E⊗e Jahn–Teller model: lowest level of a sector

A doublet (σz = ±1, σ₊ = σ₋† = |↑⟩⟨↓|) couples to the two circular components a and b of an untruncated vibration. In units of a's quantum,
H = a†a + b†b + 0.4(aσ₊ + a†σ₋) + 0.4(b†σ₊ + bσ₋).
Enclose the lowest energy E among the states that H connects to |0,1,↓⟩ (no quanta in a, one in b).

Bounds are rounded outwards (lower ones down, upper ones up). Gaps, misses and percentage errors come from the printed numbers.

aσ₊ annihilates |0,1,↓⟩, and b†σ₊ and a†σ₋ alternately generate |0,1,↓⟩, |0,2,↑⟩, |1,2,↓⟩, |1,3,↑⟩, |2,3,↓⟩, …. In this chain d(n) = ⟨n|H|n⟩ and β(n) = ⟨n−1|H|n⟩², counting sites from 0.
|j,j+1,↓⟩: d(2j) = j + (j+1) = 2j + 1, β(2j) = 0.16j.
|j,j+2,↑⟩: d(2j+1) = j + (j+2) = 2j + 2, β(2j+1) = 0.16(j+2).
Thus d = 1, 2, 3, 4, 5, 6, 7, 8, … and β = 0, 0.32, 0.16, 0.48, 0.32, 0.64, 0.48, 0.8, ….

For any weight q > 0, a link can lower the energy by at most qψ(n)² + (β/q)ψ(n−1)², by a completed square. So H ≥ diag R, with R(n) = d(n) − q(n) − β(n+1)/q(n+1) and q(0) = 0. The weights q(2j) = 0.5j and q(2j+1) = 0.5(j+2) give
R(2j) = 2j + 1 − 0.5j − 0.32 = 1.5j + 0.68,
R(2j+1) = 2j + 2 − 0.5(j+2) − 0.32 = 1.5j + 0.68.
So R = 0.68, 0.68, 2.18, 2.18, 3.68, … and E ≥ R(0) = 0.68.

Now keep sites 0 to 3 exact. For the tail, q(2j) = j and q(2j+1) = j+2 give
R(2j) = 2j + 1 − j − 0.16 = j + 0.84,
R(2j+1) = 2j + 2 − (j+2) − 0.16 = j − 0.16.
Beyond site 3, R(n) ≥ R(5) = 1.84 ≥ x = 0.7316, so there the pivots of H − x, eliminated inwards by p(n) = d(n) − x − β(n+1)/p(n+1), are at least q(n). From q(4) = 2, rounding down:
p(3): 3.2684 − 0.32/2 → 3.1084
p(2): 2.2684 − 0.48/3.1084 → 2.1139
p(1): 1.2684 − 0.16/2.1139 → 1.1927
p(0): 0.2684 − 0.32/1.1927 → 0.0001
All are positive, so E ≥ 0.7316. The state ψ = (100, −47, 9, −2) has Σψ² = 12294 and Σdψ² = 10000 + 4418 + 243 + 16 = 14677, and the links subtract 2(4700√0.32 + 423√0.16 + 18√0.48) ≥ 5680.7, so ⟨H⟩ ≤ (14677 − 5680.7)/12294 ≤ 0.7318.

The coupling lowers the level by S = d(0) − E ≈ 0.268. Each row is a separate certificate, whose pivots keep more digits than the worked ones.
last site kept | lower (pivots) | upper (chain cut there) | gap/S | time
1 | 0.715 | 0.746 | 0.12 | 3 ms
2 | 0.73164 | 0.73263 | 0.0037 | 2 ms
3 | 0.731684 | 0.731734 | 1.9e-4 | 3 ms
4 | 0.73171037 | 0.73171128 | 3.4e-6 | 3 ms
5 | 0.731710579 | 0.731710601 | 8.2e-8 | 3 ms

The bound 0.68 misses by 19% of S, of which 20% is ⟨R⟩ − R(0) and 80% the dropped squares. Uncertified, ⟨a†a⟩ ≈ 0.00682, ⟨b†b⟩ ≈ 1.19 and ⟨σz⟩ ≈ −0.635.

Second-order perturbation theory about site 0 gives 1 − 0.32/1 ≈ 0.680, which is too low by 19% of S. Fourth order adds (0.32/1²)(0.32/1 − 0.16/2) ≈ 0.077, and the sum, 0.757, is too high by 9.4% of S.

With the couplings scaled by λ, new round weights, and the miss and S taken from each row's upper bound:
λ | bound from the least R | E | its miss/S
0.25 | 0.980000 | [0.980290, 0.980291] | 1.5%
0.5 | 0.92000 | [0.92425, 0.92426] | 5.6%
1.5 | 0.4375 | [0.4723, 0.4724] | 6.6%
2 | 0.0800 | [0.1726, 0.1727] | 11%
3 | −0.6000 | [−0.5095, −0.5094] | 6.0%